Weighted Anderson clusters for the spin-(3/2, ½) Heisenberg sawtooth chain

Each cell n ∈ ℤ has spins aₙ and bₙ of lengths 3/2 and ½ (ħ = 1), and

H = Σₙ [aₙ·bₙ + bₙ·aₙ₊₁ − 0.75 aₙ·aₙ₊₁].

Bound the ground-state energy per cell, e, by sharing each coupling among its copies in a finite cluster, equally and then optimally.

Gaps and percentage ranges come from the printed, rounded bounds, and the ranges are rounded outwards (lower ends down, upper ends up).

If the translates of K add up to H, then e is at least K's lowest level. All bounds are verified and rounded outwards. On the consecutive sites a₁, b₁, a₂, equal shares give

K = a₁·b₁ + b₁·a₂ − (3/4) a₁·a₂.

For total spin 5/2, with a₁ + b₁ of length 1 or 2, the matrix is [[−97/32, 21√7/32], [21√7/32, 29/32]]. The sectors of K begin at 1.0625 for total spin ½ (2 multiplets), −0.9375 for 3/2 (2), −3.6875 for 5/2 (2) and −0.1875 for 7/2 (1). So e ≥ −3.6875.

On the consecutive sites a₁, b₁, a₂, b₂, a₃ (written a₁…a₃), equal shares give

K = (1/2) (a₁·b₁ + a₂·b₂ + b₁·a₂ + b₂·a₃) − (3/8) (a₁·a₂ + a₂·a₃).

The lowest sectors of K begin at −2.188 for total spin 3/2 (13 multiplets), −2.917 for 5/2 (12), −3.6312 for 7/2 (8) and −2.045 for 9/2 (4). So e ≥ −3.632.

The lowest multiplet has ⟨a₁·b₁⟩ = −1.03 and ⟨a₂·b₂⟩ = −0.94; ⟨b₁·a₂⟩ = −0.94 and ⟨b₂·a₃⟩ = −1.03. To first order, moving part of a positive coupling to a copy with a higher mean raises the level. Optimizing and rounding gives

K = 0.4 a₁·b₁ + 0.6 a₂·b₂ + 0.6 b₁·a₂ + 0.4 b₂·a₃ − 0.375 a₁·a₂ − 0.375 a₂·a₃.

The lowest sectors of K begin at −2.261 for total spin 3/2, −2.943 for 5/2, −3.625 for 7/2 and −2.084 for 9/2. So e ≥ −3.625.

Matrix-product states of bond dimension χ give e ≤ −3.539 (χ = 2), −3.564 (χ = 4) and −3.567 (χ = 8 to 48). For 8 of the 13 clusters tried, picked by their results, the table has the lower bound with equal shares, that level's total spin, and the bound with optimized shares. A gap is the distance to −3.567 as a fraction of |e| ≈ 3.567.

cluster | spins | states | equal shares | total spin | gap | optimized | gap | time
a₁b₁a₂ | 3 | 32 | −3.6875 | 5/2 | 3.4% | −3.6875 | 3.4% | 0.01 s
a₁…b₂ | 4 | 64 | −3.736 | 2 | 4.7% | −3.6875 | 3.4% | 0.01 s
a₁…a₃ | 5 | 256 | −3.632 | 7/2 | 1.8% | −3.625 | 1.6% | 0.03 s
a₁…b₃ | 6 | 512 | −3.661 | 3 | 2.6% | −3.623 | 1.6% | 0.06 s
a₁…a₄ | 7 | 2048 | −3.611 | 9/2 | 1.2% | −3.598 | 0.87% | 0.3 s
a₁…b₄ | 8 | 4096 | −3.634 | 4 | 1.9% | −3.597 | 0.84% | 0.5 s
b₁…b₅ | 9 | 8192 | −3.651 | 7/2 | 2.4% | −3.596 | 0.81% | 0.9 s
a₁…a₅ | 9 | 16384 | −3.600 | 11/2 | 0.93% | −3.588 | 0.59% | 3 s

So −3.588 ≤ e ≤ −3.567. The lower bound comes from the row a₁…a₅, whose shares are listed below. Optimized, a₁…a₄ already beats the −3.600 of nine spins with equal shares. The cluster b₁…b₅, which cuts a₁·b₁, a₁·a₂ on the left and b₅·a₆, a₅·a₆ on the right, leaves an optimized gap of 0.029, which is 1.4 times the 0.021 of a₁…a₅, which cuts b₀·a₁, a₀·a₁ on the left and a₅·b₅, a₅·a₆ on the right. On a₁…a₄ optimizing gains 0.013. With the rest kept equal, reweighting aₙ·bₙ and bₙ·aₙ₊₁ alone recovers 66% of the unrounded gain; aₙ·aₙ₊₁ alone, 23% (separate gains need not add up).

On a₁…a₅, the rounded shares below, listed from left to right, prove e ≥ −3.588. At the optimum, some state of the lowest level gives all copies of a term one mean. The means are uncertified.

term | copies' means at equal shares | new shares | common mean at the optimum | trial state
aₙ·bₙ | −1.04, −0.97, −0.97, −0.94 | 0.17, 0.26, 0.32, 0.25 | −0.975 | −0.971
bₙ·aₙ₊₁ | −0.94, −0.97, −0.97, −1.04 | 0.25, 0.32, 0.26, 0.17 | −0.975 | −0.971
aₙ·aₙ₊₁ | 2.21, 2.17, 2.17, 2.21 | −0.06, −0.315, −0.315, −0.06 | 2.184 | 2.168

The classical energy is −3.1875, so fluctuations deepen it by 11.9 to 12.6%. Linear spin-wave theory gives −3.5478, above [−3.588, −3.567].

With coupling J on aₙ·aₙ₊₁, the cluster a₁…a₃ has these rounded best shares. The upper bounds use χ ≤ 16.

J | equal-share bound | shares of aₙ·bₙ | bₙ·aₙ₊₁ | aₙ·aₙ₊₁ | e ≥ | e ≤
−0.375 | −2.804 | 0.45, 0.55 | 0.55, 0.45 | −0.1875, −0.1875 | −2.800 | −2.759
−1.125 | −4.463 | 0.4, 0.6 | 0.6, 0.4 | −0.5625, −0.5625 | −4.455 | −4.384
−1.5 | −5.297 | 0.4, 0.6 | 0.6, 0.4 | −0.75, −0.75 | −5.288 | −5.206
−2.25 | −6.970 | 0.4, 0.6 | 0.6, 0.4 | −1.125, −1.125 | −6.960 | −6.860